Ising model on the ruby lattice, with J₁, J₂, J₃, J₄ and J₇

The infinite ruby lattice has sites (−1,−1), (2,−1), (1,1), (3,1), (−1,2), (1,3), repeated with periods (5,0) and (0,5), with metric R² = x² + xy + y². Each site has a spin σ = ±1, and H = Σ J σᵢσⱼ, counting each pair once, with couplings labelled by symmetry class.

class | R² | example | pairs per site
1 | 3 | (2,−1) to (1,1) | 1
2 | 4 | (1,1) to (3,1) | 1
3 | 7 | (4,−1) to (1,1) | 1
4 | 9 | (−2,1) to (1,1) | 1
7 | 19 | (1,−2) to (3,1) | 2

Bound the ground-state energy per site, E₀, for (J₁, J₂, J₃, J₄, J₇) = (−8, 2, 1, 3, −1), (−10, 9, −6, 4, 10), (3, 3, −1, 2, −1), (5, 1, 3, 2, 1) and (3, 1, 2, 1, 1).

With spatial averages C = ⟨σᵢσⱼ⟩, the energy per site is E = J₁C₁ + J₂C₂ + J₃C₃ + J₄C₄ + 2J₇C₇. An inequality that holds in every state of a small cluster can be averaged over all the cluster's symmetry images. That makes it a linear constraint on these moments in any configuration, periodic or not. Below, a, b, c, … are the values on a cluster's sites, in order, and brackets give the classes of their pairs. Each step adds a constraint that the last optimum violates, and minimizes E again. The steps were picked from a wider search, with the final certificate known.

For (−8, 2, 1, 3, −1), E = −8C₁ + 2C₂ + C₃ + 3C₄ − 2C₇. Term by term, E ≥ −16 at the moments (C₁, C₂, C₃, C₄, C₇) = (1, −1, −1, −1, 1).
On the triangle a (−2,1), b (1,1), c (−1,2) [ac, bc in class 1; ab in 4], ⟨(a+b−c)²⟩ = 3 − 4C₁ + 2C₄ ≥ 1, as the sum is odd, so L₁ = 1 − 2C₁ + C₄ ≥ 0. It was −2 at the last optimum; now linear programming gives E ≥ −10 at (1, −1, −1, 1, 1).
On the triangle a (4,−1), b (1,1), c (−1,2) [bc in 1; ab in 3; ac in 7], (a+b−c)² ≥ 1 gives L₂ = 1 − C₁ + C₃ − C₇ ≥ 0. It was −2; now E ≥ −8 at (1, −1, 1, 1, 1).
On (1,1), (3,1), (1,3) [all pairs in class 2], (a+b+c)² ≥ 1 gives L₃ = 1 + 3C₂ ≥ 0. It was −2; now E ≥ −20/3 at (1, −1/3, 1, 1, 1).
On (1,−2), (1,1), (3,1) [bc in 2; ab in 4; ac in 7], (b+c−a)² ≥ 1 gives L₄ = 1 + C₂ − C₄ − C₇ ≥ 0. It was −4/3; now E ≥ −6 at (1/3, −1/3, 1/3, −1/3, 1).
On a (2,−1), b (4,−1), c (1,1), d (3,1), e (−1,2), f (1,3), add these lines, whose means follow the arrows:
  −ac − 3bd → −4C₁
  ab + cd + cf + df → 4C₂
  −(ad + bc) → −2C₃
  −2be → −2C₇
  2de − (af + bf) → 0, in a further class 6, with R² = 13
Over 2⁶ states the least sum is −4, so L₅ = 2 − 2C₁ + 2C₂ − C₃ − C₇ ≥ 0. It was −2/3; now E ≥ −52/9 at (1/9, −1/3, 1/9, −7/9, 1).
On (1,−2), (−2,1), (1,1) [all pairs in class 4], (a+b+c)² ≥ 1 gives L₆ = 1 + 3C₄ ≥ 0. It was −4/3; now E ≥ −17/3 at (1/3, −1/3, 0, −1/3, 2/3).
The certificate is E + 17/3 = (11/4)L₁ + (3/2)L₂ + (1/3)L₃ + (1/2)L₅ + (1/12)L₆, in which no term is negative. From above, a search of periodic cells suggests σ = +1 only at (2,−1), (−7,1), (1,1), (6,1), (4,2), (−6,4), (−1,4), (1,8), with periods (5,5), (10,−10) (24-site cell). Per cell 8 of 24, 16 of 24, 12 of 24, 16 of 24 and 8 of 48 pairs are antiparallel, which matches the optimum, so E₀ = −17/3.
Relative to the ordering energy (a uniformly random configuration’s energy minus this one’s), 17/3, the gap went 182%, 76%, 41%, 18%, 5.9%, 2.0%, 0, and dropping one constraint reopens it to 65% (L₁), 29% (L₂), 12% (L₃), 5.9% (L₅) or 2.0% (L₆). For general couplings the multipliers are (J₃ + 6J₇ − 2J₁)/4 on L₁, (J₃ − 2J₇)/2 on L₂, (J₂ + J₃ + 2J₇)/3 on L₃, (−J₃ − 2J₇)/2 on L₅ and (2J₁ − J₃ + 4J₄ − 6J₇)/12 on L₆. Varying J₂ alone, the proof holds for J₂ ≥ 1.

For (−10, 9, −6, 4, 10), E = −10C₁ + 9C₂ − 6C₃ + 4C₄ + 20C₇. With L₁ to L₆, E ≥ −103/3 at (2/3, −1/3, 1, 1/3, −1).
On (4,−1), (−1,2), (2,4) [all pairs in class 7], (a+b+c)² ≥ 1 gives L₇ = 1 + 3C₇ ≥ 0. It was −2; now E ≥ −61/3 at (1/3, −1/3, 1, −1/3, −1/3).
On the sites of L₂, (a−b+c)² ≥ 1 gives L₈ = 1 − C₁ − C₃ + C₇ ≥ 0. It was −2/3; now E ≥ −49/3 at (1/3, −1/3, 1/3, −1/3, −1/3).
On a (2,−1), b (4,−1), c (1,1), d (3,1), e (−1,2), f (−1,4), add:
  −2(ac + bd + ce) → −6C₁
  2ab + cd + ef → 4C₂
  −(ad + cf) − 2bc → −4C₃
  2ae → 2C₄
  2be + af → 3C₇
  df − de → 0, in class 6
Over 2⁶ states the least sum is −5, so L₉ = 5 − 6C₁ + 4C₂ − 4C₃ + 2C₄ + 3C₇ ≥ 0. It was −4/3; now E ≥ −43/3 at (1/3, −1/3, 0, −1/3, −1/3).
The certificate is E + 43/3 = (1/2)L₁ + L₃ + (1/6)L₆ + (31/6)L₇ + (3/2)L₉. Take σ = −1 only where 4x + 5y ≡ 1, 3, 7, 8, 12, 14, 16, 19 mod 20 (24-site cell). Per cell 8 of 24, 16 of 24, 12 of 24, 16 of 24 and 32 of 48 pairs are antiparallel, which matches the optimum, so E₀ = −43/3.
Relative to the ordering energy, 43/3, the gap went 140%, 42%, 14%, 0, and dropping one constraint reopens it to 2.8% (L₁), 14% (L₃), 2.3% (L₆), 72% (L₇) or 14% (L₉). The simpler choice of σ = −1 only where y ≡ 1, 2, 8, 9 mod 10 (12-site cell) has moments (1, −1/3, −1/3, 1, −1/3), so the certificate's nonzero term is L₆ = 4, and it lies (1/6)·4 = 2/3 above the lower bound.

For (3, 3, −1, 2, −1), E = 3C₁ + 3C₂ − C₃ + 2C₄ − 2C₇. With L₁ to L₉, E ≥ −23/3 at (−1, −1/3, 1, −1/3, 1).
On the sites of L₁, (a+b+c)² ≥ 1 gives L₁₀ = 1 + 2C₁ + C₄ ≥ 0. It was −4/3; now E ≥ −17/3 at (−1/3, −1/3, 1, −1/3, 1).
On the sites of L₂, (b+c−a)² ≥ 1 gives L₁₁ = 1 + C₁ − C₃ − C₇ ≥ 0. It was −4/3; now E ≥ −13/3 at (−1/3, −1/3, −1/3, −1/3, 1).
On (2,−1), (1,1), (4,2) [ab in 1; bc in 6; ac in 7], (a+b−c)² ≥ 1 gives 1 + C₁ − C₇ − C₆ ≥ 0. On a (2,−1), b (4,−1), c (1,1), d (3,1), e (1,3) [ac, bd in 1; ab, cd, ce, de in 2; ad, bc in 3; ae, be in 6], ⟨(a+b+c+d+e)²⟩ = 5 + 4C₁ + 8C₂ + 4C₃ + 4C₆ ≥ 1, so 1 + C₁ + 2C₂ + C₃ + C₆ ≥ 0. Adding these two cancels C₆ and leaves L₁₂ = 2 + 2C₁ + 2C₂ + C₃ − C₇ ≥ 0. It was −2/3; now E ≥ −4 at (−1/3, −1/3, 0, −1/3, 2/3).
The certificate is E + 4 = (2/3)L₃ + (7/12)L₆ + (1/4)L₁₀ + (3/2)L₁₁ + (1/2)L₁₂. Take σ = −1 only at (1,−7), (−1,−1), (4,−1), (−7,1), (−2,1), (1,1), (6,1), (8,1), (−6,2), (1,3), (−3,4), (1,8), with periods (5,5), (10,−10) (24-site cell). Per cell 16 of 24, 16 of 24, 12 of 24, 16 of 24 and 8 of 48 pairs are antiparallel, which matches the optimum, so E₀ = −4.
Relative to the ordering energy, 4, the gap went 92%, 42%, 8.3%, 0, and dropping one constraint reopens it to 32% (L₃), 25% (L₆), 8.3% (L₁₀), 42% (L₁₁) or 8.3% (L₁₂). As C₁ = −1/3 − (1/6)L₆ + (1/2)L₁₀, any configuration within ε of E₀ has −1/3 − (2/7)ε ≤ C₁ ≤ −1/3 + 2ε.

For (5, 1, 3, 2, 1), E = 5C₁ + C₂ + 3C₃ + 2C₄ + 2C₇. With L₁ to L₁₂, E ≥ −19/3 at (−1, 1/3, −1, 1, −1/3).
On the sites of L₂, (a+b+c)² ≥ 1 gives L₁₃ = 1 + C₁ + C₃ + C₇ ≥ 0. It was −4/3; now E ≥ −14/3 at (−1/3, −1/3, −2/3, −1/3, 0).
On (2,−1), (1,1), (3,1) [ab in 1; bc in 2; ac in 3], (a+b+c)² ≥ 1 gives L₁₄ = 1 + C₁ + C₂ + C₃ ≥ 0. It was −1/3; now E ≥ −13/3 at (−1/3, −1/3, −1/3, −1/3, −1/3).
On the sites of L₅, add:
  3(ac + bd) + 2ce → 8C₁
  3(ab + cd) − (cf + df) → 4C₂
  3(ad + bc) → 6C₃
  2ae → 2C₄
  2be → 2C₇
  2de − (af + bf) → 0, in class 6
Over 2⁶ states the least sum is −6, so L₁₅ = 3 + 4C₁ + 2C₂ + 3C₃ + C₄ + C₇ ≥ 0. It was −2/3; now E ≥ −4 at (−1/3, 0, −1/3, −1/3, −1/3).
The certificate is E + 4 = (1/4)L₆ + (3/4)L₁₀ + (3/2)L₁₃ + (1/2)L₁₅. Take σ = −1 only where 4x − y ≡ 1, 3, 8, 9 mod 10 (12-site cell). Per cell 8 of 12, 4 of 12, 10 of 12, 8 of 12 and 12 of 24 pairs are antiparallel, and the moments are (−1/3, 1/3, −2/3, −1/3, 0), so E₀ = −4.
Relative to the ordering energy, 4, the gap went 58%, 17%, 8.3%, 0, and dropping one constraint reopens it to 13% (L₆), 25% (L₁₀), 25% (L₁₃) or 8.3% (L₁₅). The simpler choice of σ = −1 only where x ≡ 2, 4 mod 5 (6-site cell) has moments (−1, 1, −1, 1, 1), so the certificate's nonzero term is L₆ = 4, and it lies (1/4)·4 = 1 above the lower bound.

For (3, 1, 2, 1, 1), E = 3C₁ + C₂ + 2C₃ + C₄ + 2C₇. With L₁ to L₁₅, E ≥ −8/3 at (−1/3, 0, −1/3, −1/3, −1/3).
On a (1,−2), b (2,−1), c (4,−1), d (−2,1), e (1,1), f (3,1), g (−1,2), k (1,3), add:
  2(ab + be + cf) + dg + eg → 8C₁
  2(bc + ef) − fk → 3C₂
  3bf + 2ce + gk → 6C₃
  2ae + ad + de → 4C₄
  2af + cg + dk → 4C₇
  ac − bk → 0, in class 6
Over 2⁸ states the least sum is −7, so L₁₆ = 7 + 8C₁ + 3C₂ + 6C₃ + 4C₄ + 4C₇ ≥ 0. It was −1/3; now E ≥ −71/27 at (−11/27, −1/27, −7/27, −5/27, −1/3).
The certificate is E + 71/27 = (8/27)L₇ + (2/9)L₁₀ + (1/3)L₁₃ + (1/3)L₁₅ + (1/9)L₁₆. Take σ = −1 only at (−1,−6), (1,−4), (6,−4), (8,−4), (−6,−3), (−1,−3), (4,−3), (−6,−1), (2,−1), (7,−1), (−4,1), (−2,1), (1,1), (3,1), (8,1), (1,3), (6,3), (−6,4), (−3,4), (2,4), (4,4), (−2,6), (6,6), (−6,7), (−4,8), (1,8), (6,8), with periods (15,0), (0,15) (54-site cell). Per cell 38 of 54, 28 of 54, 34 of 54, 32 of 54 and 72 of 108 pairs are antiparallel, which matches the optimum, so E₀ = −71/27.
Relative to the ordering energy, 71/27, the gap went 1.4%, 0, and dropping one constraint reopens it to 14% (L₇), 9.0% (L₁₀), 9.9% (L₁₃), 5.6% (L₁₅) or 1.4% (L₁₆). For general couplings the multipliers are (2J₁ + 10J₂ − 11J₃ − 4J₄ + 18J₇)/27 on L₇, (5J₁ − 2J₂ − 5J₃ − J₄)/9 on L₁₀, (J₁ − 4J₂ + 2J₃ − 2J₄)/3 on L₁₃, (J₁ + 2J₂ − J₃ − 2J₄)/3 on L₁₅ and (2J₃ + 4J₄ − 2J₁ − J₂)/9 on L₁₆. Varying J₃ alone, the proof holds for 3/2 ≤ J₃ ≤ 12/5. Below 3/2 the structure is beaten by σ = −1 only where y ≡ 1, 4, 7, 8 mod 10 (12-site cell), with moments (−1, −1/3, 1/3, 1, −1/3). Above 12/5 it is beaten by σ = −1 only where y ≡ 1, 2 mod 5 (6-site cell), with moments (1/3, −1/3, −1, −1/3, −1/3).

The searches whose results were kept took 0.4 s.